Certifying the spin gap of a C₁₂H₁₂ non-Kekulé diradical with one square in the Pariser–Parr–Pople model

The molecule is C₁₂H₁₂, with the SMILES [CH2]C([CH2])=C(C=C)C(=C)C1=CC=C1. Its 12 carbons, numbered in that order, have one π orbital each, and the 12 bonds are 1–2–3, 4–5–6, 7–8, 9–10–11–12, 2–4, 4–7, 7–9 and 9–12. The Hamiltonian is H = −t Σ hᵢⱼ + U Σ nᵢ↑nᵢ↓ + Σ Vᵢⱼ(nᵢ − 1)(nⱼ − 1), where hᵢⱼ = Σσ (c†ᵢσ cⱼσ + h.c.) hops along a bond. Here t = 2.4 eV and U = 11.26 eV. The geometry is idealized as flat, with bonds of 1.4 Å, regular rings, radial bonds from the rings and 120° angles in the chains; 1–2–4–5, 7–4–5–6, 2–4–7–9 and 4–7–9–10 are trans. The last sum has each pair of atoms once. At r Å apart, Vᵢⱼ is Ohno's form U/√(1 + (Ur/14.4)²) rounded to 0.01 eV, which at the shortest distances gives 7.59 eV at 1.40 Å, 6.11 eV at 1.98 Å and 5.25 eV at 2.425 Å.

For 12 π electrons in this finite lattice model, E(S) is the lowest energy with total spin S. Which spin lies lowest, and by how much?

Bounds are rounded outwards (lower ones down, upper ones up). Gaps and ratios come from the rounded numbers.

The Hückel levels are ±5.601, ±4.677, ±3.064, ±2.549 and 0 (four times) eV, so 12 free electrons leave an open shell, with four in the four orbitals at 0 eV. Atoms 1, 3, 4, 6, 8, 9 and 11 form one sublattice, against five in the other, so Ovchinnikov's rule suggests S = 1. The table has the first four of the seven possible spins.

S | multiplets | free electrons | E(S) ≤ (Lanczos vector)
0 | 226,512 | −31.78 | −22.690
1 | 382,239 | −31.78 | −23.011
2 | 196,625 | −31.78 | −22.745
3 | 44,044 | −26.68 | −18.927

The trial states suggest Δ = E(2) − E(1) ≈ 0.266 eV, but a positive lower bound on Δ needs a lower bound on E(2) above −23.011 eV. We minimize ⟨H⟩ over moments for which ⟨A†B⟩ is a positive semidefinite matrix, and verify the dual solution in interval arithmetic. The sector enters as ⟨A†Z⟩ = 0 for Z = Σnᵢ − 12 and the total Sᶻ − S and S⁺, which annihilate a multiplet's top state. Moments are averaged over particle–hole conjugation. Rung 0 draws A and B from 1, cᵢσ, nᵢ, nᵢ↑nᵢ↓, cᵢ↑cᵢ↓ and the spins Sᵢ, and each later rung adds a family, all together with adjoints, spin-rotated images and i ↔ j.

rung | added | moments | seconds | E(1) ≥ | E(2) ≥ | Δ ≥ | Δ ≤
0 | – | 552 and 552 | 0.6 | −31.780 | −31.780 | −8.769 | 9.035
1 | nᵢ↓cᵢ↑ on the 12 atoms | 750 and 750 | 1.1 | −27.583 | −26.621 | −3.610 | 4.838
2 | c†ᵢσ cⱼσ′ and cᵢσ cⱼσ′ on the 12 bonds | 1855 and 1855 | 8.2 | −24.950 | −23.671 | −0.660 | 2.205
3 | Sᶻᵢcⱼ↑ + S⁻ᵢcⱼ↓ on the 12 bonds | 2535 and 2535 | 20 | −23.933 | −23.372 | −0.361 | 1.188
4 | nᵢcⱼ↑ on the 12 bonds | 3629 and 3629 | 48 | −23.675 | −23.153 | −0.142 | 0.930

No rung proves Δ > 0: the last leaves 0.408 eV between the bounds on E(2), which is 1.5 times the expected gap. The differences of each rung's two lower bounds, 0.962, 1.279, 0.561 and 0.522 eV from rung 1 on, are only estimates. At rung 2, a rotation-invariant mixture with only ⟨S²⟩ ≥ 6 has 870 moments and gives E(2) ≥ −25.109 eV, a loss of 1.438 eV. Keeping Sᶻ = 2 but dropping the condition on S⁺ gives −23.680 eV, a loss of 0.009 eV.

Some uncertified moments at rung 4, beside the trial states', are:

moment | S = 1, optimum | S = 1, trial | S = 2, optimum | S = 2, trial
⟨Sᶻ₁⟩ | 0.278 | 0.326 | 0.326 | 0.334
⟨Sᶻ₂⟩ | −0.063 | −0.086 | −0.075 | −0.090
⟨Sᶻ₃⟩ | 0.276 | 0.324 | 0.325 | 0.332
⟨Sᶻ₄⟩ | 0.137 | 0.201 | 0.191 | 0.220
⟨Sᶻ₅⟩ | −0.037 | −0.064 | −0.047 | −0.071
⟨Sᶻ₆⟩ | 0.131 | 0.171 | 0.188 | 0.185
⟨Sᶻ₇⟩ | −0.029 | −0.063 | −0.053 | −0.086
⟨Sᶻ₈⟩ | 0.153 | 0.193 | 0.283 | 0.280
⟨h₁₂⟩ | 1.169 | 1.181 | 1.174 | 1.181
⟨h₂₃⟩ | 1.174 | 1.187 | 1.178 | 1.187
⟨h₂₄⟩ | 0.861 | 0.815 | 0.845 | 0.816
⟨h₄₅⟩ | 1.020 | 0.954 | 1.005 | 0.954
⟨h₄₇⟩ | 0.912 | 0.857 | 0.898 | 0.859
⟨h₅₆⟩ | 1.512 | 1.569 | 1.508 | 1.569
⟨h₇₈⟩ | 1.274 | 1.367 | 1.254 | 1.324
⟨h₇₉⟩ | 0.945 | 0.855 | 0.949 | 0.903
electrons per orbital at −3.064 | 1.928 | 1.918 | 1.922 | 1.922
electrons per orbital at −2.549 | 1.915 | 1.903 | 1.896 | 1.908
electrons per orbital at 0.000 | 1.000 | 1.000 | 1.000 | 1.000
electrons per orbital at 2.549 | 0.085 | 0.097 | 0.104 | 0.092

For the plain Hubbard model on the same graph, in units of t, the first rungs give these lower bounds on Δ.

model | E(1) ≤ | E(2) ≤ | difference | rung 1 | rung 2 | rung 3
Hubbard, U = 1t | −10.925 | −10.895 | 0.030 | −0.060 | −0.053 | −0.007
Hubbard, U = 2t | −9.041 | −8.940 | 0.101 | −0.206 | −0.164 | −0.008
Hubbard, U = 4t | −6.389 | −6.155 | 0.234 | −0.458 | −0.349 | 0.009